Local energies of the spin-½ XXZ chain with a field along z

Each site n ∈ ℤ has a spin Sₙ of length ½ (ħ = 1), and

H = Σₙ [SˣₙSˣₙ₊₁ + SʸₙSʸₙ₊₁ + 0.25 SᶻₙSᶻₙ₊₁ − 0.75 Sᶻₙ].

Bound the ground-state energy per site, e, by Barta's inequality with Jastrow functions.

Bounds are rounded outwards (lower ones down, upper ones and ⟨H⟩ up), but a fraction's decimal after ≈ is rounded to the nearest. Gaps come from the printed bounds.

Turning S₁, S₃, … by π about z leaves no positive off-diagonal element. The ground state is then nonnegative, so for any ψ > 0, e is an average of the local energy Hψ/ψ per site over configurations, and at least its minimum.

For ψ = 1 the local energy is −0.3125 on the repeated pattern ↑, 0.4375 on ↓, −0.5625 on ↑↓, −23/48 on ↑↑↓ and −0.4375 on ↑↑↑↓, and a search of all patterns finds nothing lower than −0.5625.

For ψ = Πₙ u^(2 SᶻₙSᶻₙ₊₁), lowering Sᶻₙ and raising Sᶻₙ₊₁ multiplies ψ by u^(−2Sᶻₙ₋₁ + 2Sᶻₙ₊₂) (with the values before the move).

pattern | local energy | at u = 4/5
↑ | −0.3125 | −0.3125
↓ | 0.4375 | 0.4375
↑↓ | −0.0625 − 0.5u² | −0.3825
↑↑↓ | −23/48 | −0.4792
↑↑↑↓ | −0.4375 | −0.4375
↑↑↓↓ | −0.25u⁻² | −0.3906

Each piece of the local energy depends on at most four consecutive spins, so a configuration is a path through overlapping words, and the lowest is a cycle. The table shows a few, including the lowest from a search of them all, the pattern ↑↑↓, so e ≥ −23/48 ≈ −0.4792. In units of 1/2400, the pieces that depend on a word's last spin and on none later add up to −750 on ↑↑↑↑, 750 on ↑↑↑↓, −2250 on ↑↑↓↑, −825 on ↑↑↓↓, −1950 on ↑↓↑↑, −18 on ↑↓↑↓, −1050 on ↑↓↓↑, 1050 on ↑↓↓↓, −750 on ↓↑↑↑, 750 on ↓↑↑↓, −1818 on ↓↑↓↑, −150 on ↓↑↓↓, −2625 on ↓↓↑↑, −450 on ↓↓↑↓, −1050 on ↓↓↓↑, 1050 on ↓↓↓↓. With V equal to 0 on ↑↑↑, −1900 on ↑↑↓, −800 on ↑↓↑, −1375 on ↑↓↓, 0 on ↓↑↑, −1468 on ↓↑↓, −1475 on ↓↓↑, −1375 on ↓↓↓, adding V(word without its first spin) − V(word without its last) brings each to −1150 or more.

For ψ = Πₙ u^(2 SᶻₙSᶻₙ₊₁) v^(2 SᶻₙSᶻₙ₊₂), lowering Sᶻₙ and raising Sᶻₙ₊₁ multiplies ψ by u^(−2Sᶻₙ₋₁ + 2Sᶻₙ₊₂) v^(−2Sᶻₙ₋₂ + 2Sᶻₙ₋₁ − 2Sᶻₙ₊₂ + 2Sᶻₙ₊₃).

pattern | local energy | at u = 8/11, v = 14/15
↑ | −0.3125 | −0.3125
↓ | 0.4375 | 0.4375
↑↓ | −0.0625 − 0.5u²v⁻⁴ | −0.4110
↑↑↓ | −7/48 − (1/3)v² | −0.4362
↑↑↑↓ | −0.4375 | −0.4375
↑↑↑↓↑↓ | −7/48 − (1/6)(v⁻² + u²v⁻²) | −0.4384

With words of six spins, the search finds no cycle below the pattern ↑↑↑↓↑↓, so e ≥ −0.4384.

A matrix-product state of bond dimension 32 gives e ≤ −0.4147. Each row below optimizes one factor for every product of z components of its type, but for the conserved total, whose factor affects only ⟨H⟩ and is tuned for that. The factors printed above were simplified, so a row of the same type can do better. A gap is the distance to −0.4147 as a fraction of |e| ≈ 0.4147.

products | factors | e ≥ | gap | some lowest patterns | ⟨H⟩ in ψ | time without ⟨H⟩
pairs, distance ≤ 1 | 1 | −23/48 | 16% | ↑↓, ↑↑↓ | −0.373 | 0.01 s
pairs, distance ≤ 2 | 2 | −0.438 | 5.6% | ↑↑↓, ↑↑↑↓, ↑↑↑↓↑↓ | −0.395 | 0.01 s
pairs, distance ≤ 3 | 3 | −0.429 | 3.4% | ↑↑↓, ↑↑↑↓↓, ↑↑↑↑↓↓ | −0.403 | 0.01 s
pairs, distance ≤ 4 | 4 | −0.429 | 3.4% | ↑↑↓, ↑↑↑↓↓, ↑↑↓↑↓ | −0.402 | 0.02 s
pairs, distance ≤ 5 | 5 | −0.4237 | 2.2% | ↑↑↑↑↑↓↓, ↑↑↑↑↓↑↓, ↑↑↑↓↑↑↓ | −0.4085 | 0.05 s
pairs, distance ≤ 6 | 6 | −0.4204 | 1.4% | ↑↑↓, ↑↑↑↑↑↑↓↓↓, ↑↑↑↓↑↑↓↑↓ | not computed | 0.1 s
degree ≤ 4, distance ≤ 4 | 14 | −0.429 | 3.4% | ↑↓, ↑↑↓, ↑↑↓↓ | −0.382 | 0.2 s
degree ≤ 4, distance ≤ 5 | 25 | −0.4237 | 2.2% | ↑↓, ↑↑↑↑↑↓↓, ↑↑↑↑↓↑↓ | −0.389 | 0.6 s

So local energies and that state give −0.4204 ≤ e ≤ −0.4147. The lower bound comes from the optimized factors of the row “pairs, distance ≤ 6”, by a separate certificate that is not printed. For comparison, locally translation-invariant density matrices on seven spins give e ≥ −0.4238 (0.1 s), a gap of 0.0091, which is 1.6 times wider than the 0.0057 of local energies.